Extended Bose–Hubbard model on the face-centred cubic lattice at filling 1

Each site of the infinite face-centred cubic lattice holds any number of bosons, n = b†b. A site has 12 neighbours.
H = −Σ_⟨ij⟩ K_ij + 4 Σ_⟨ij⟩ n_i n_j + Σ u_i, with K_ij = b_i†b_j + h.c. and u = 50n(n − 1).
Bound e, the lowest energy per site at mean density ⟨n⟩ = 1.

Bounds and percentage ranges are rounded outwards (lower ends down, upper ends up). Gaps and other percentages come from the printed numbers.

Anderson's bound writes H as a sum of overlapping cluster Hamiltonians h, each at least its lowest level. A chemical potential handles the density: replacing u by v = u − 51n shifts e by −51. Each h conserves N = Σ n, so small N can be diagonalized (levels at or near the minimum are rounded down, to certified floors). For the tail of large N, h is bounded by a sum of one-site floors, since ±K_ij ≤ n_i + n_j, and n_i n_j ≥ 0.
A bond has h = −K₁₂ + 4n₁n₂ + (1/12)(v₁ + v₂). On |1, 1⟩, |2, 0⟩ (symmetrized) it is [−9/2, −2; −2, −1/6]. For N = 0…3 the lowest levels are 0, −5.25, −5.282, 1.309. For whole n the floor is (25/6)n² − (113/12)n ≥ 5n − 73/6 on each end, so h ≥ 5N − 73/3, which is at least −4.3334 from N = 4 on. So e ≥ 51 + 6 × (−5.282) ≥ 19.308.

For the star of bonds around a site, let h be 0.69u − 55.7n at the centre, plus the mean of 0.31u − 27.1n − 6K + 24n n_centre over its 12 neighbours. For N = 0…15 the lowest levels are 0, −55.756, −56.499, −57.075, −57.542, −57.928, −58.251, −58.522, −58.746, −58.928, −59.068, −59.166, −59.2174, −59.216, −57.427, −55.534, and none is below −53.555 from there to N = 38. For whole n the floor is 34.5n² − 96.2n ≥ 5n − 66.7 on the centre and (31/24)n² − 4.05n ≥ 5n − 233/15 on each of 12 tips, so h ≥ 5N − 253.1, which is at least −58.1 from N = 39 on. The stars add up to H with u replaced by u − 82.8n, so e ≥ 82.8 − 59.2174 ≥ 23.582.

Trial states bound e from above. The best Gutzwiller product of one-site states that was found has n = 1. On-site energy 0, neighbours' interaction 24 and hopping 0 give e ≤ 24.000. Products of clusters of 2 sites, holding 1/12 of the bonds, give 23.980. Those of 3 sites, holding 1/6 of the bonds, give 23.958. Those of 4 sites, holding 1/4 of the bonds, give 23.934. A pair gas starts from n = 1 everywhere, with energy 24. Exciting a bond to (|2, 0⟩ + |0, 2⟩)/√2 costs Δ = 96, with matrix element τ = 2. Let ψ be the square root of a distribution that excites disjoint bonds with weight y² each, y = 0.021. As ψ ≥ 0 and no off-diagonal element of H is positive, other hops can be dropped, and a bond that is excited with probability w adds at most w(Δ − 2τ/y). The monomer–dimer recursion gives w ≥ 0.0004365. With 6 bonds per site that adds at most −0.247, so e ≤ 23.753.

In the table, a cluster's bonds first have equal weights within a class, each with its share of its ends. Then each u, n, K_ij and n_i n_j gets its own weight. The chemical potential is optimized for every entry. Sectors up to the listed N are certified one by one, on symmetric states, which hold the lowest level by Perron–Frobenius. A 4-clique is four mutually bonded sites, and also counts as two triangles on one bond. An asterisk means that the tail's floor is reached, so a higher N could do better. Gaps from the reweighted bounds to 23.753 are relative to T = 0.499, the size of the retained hopping energy in the pair gas.
clusters | sites | N ≤ | states in the largest sector | e ≥ (equal) | e ≥ (reweighted) | gap | seconds
bonds | 2 | 24 | 13 | 19.308 | 19.308 | 891% | 0.06
triangles | 3 | 7 | 8 | 21.744 | 21.744 | 403% | 0.03
4-cliques | 4 | 8 | 15 | 22.491 | 22.491 | 253% | 0.04
two triangles on one bond | 4, 4, 4 | 10 | 91 | 22.399 | 22.491 | 253% | 0.9
stars | 13 | 38 | 106478 | 23.463 | 23.585* | 34% | 340

For the stars, leaving the weights of n or of u unoptimized gives 23.502 or 23.463. With all weights free, also making equivalent sites agree on every P(n) up to n = 4 gives 23.607. Thus 23.607 ≤ e ≤ 23.753, and the Gutzwiller bound is too high by 49% to 79% of T.

With the hopping scaled by s, using reweighted 4-cliques:
s | e ≥ | Gutzwiller e ≤ | its largest |⟨b⟩|
1/4 | 23.923 | 24.000 | 0
1/2 | 23.670 | 24.000 | 0
3/4 | 23.204 | 24.000 | 0
5/4 | 21.509 | 24.000 | 0
3/2 | 20.252 | 23.968 | 0.28
2 | 16.991 | 22.363 | 0.64
As e is concave in s, the true hopping energy at s = 1 is at least (16.991 − 23.753)/1 = −6.762 and at most (23.753 − 23.923)/0.75 < −0.226.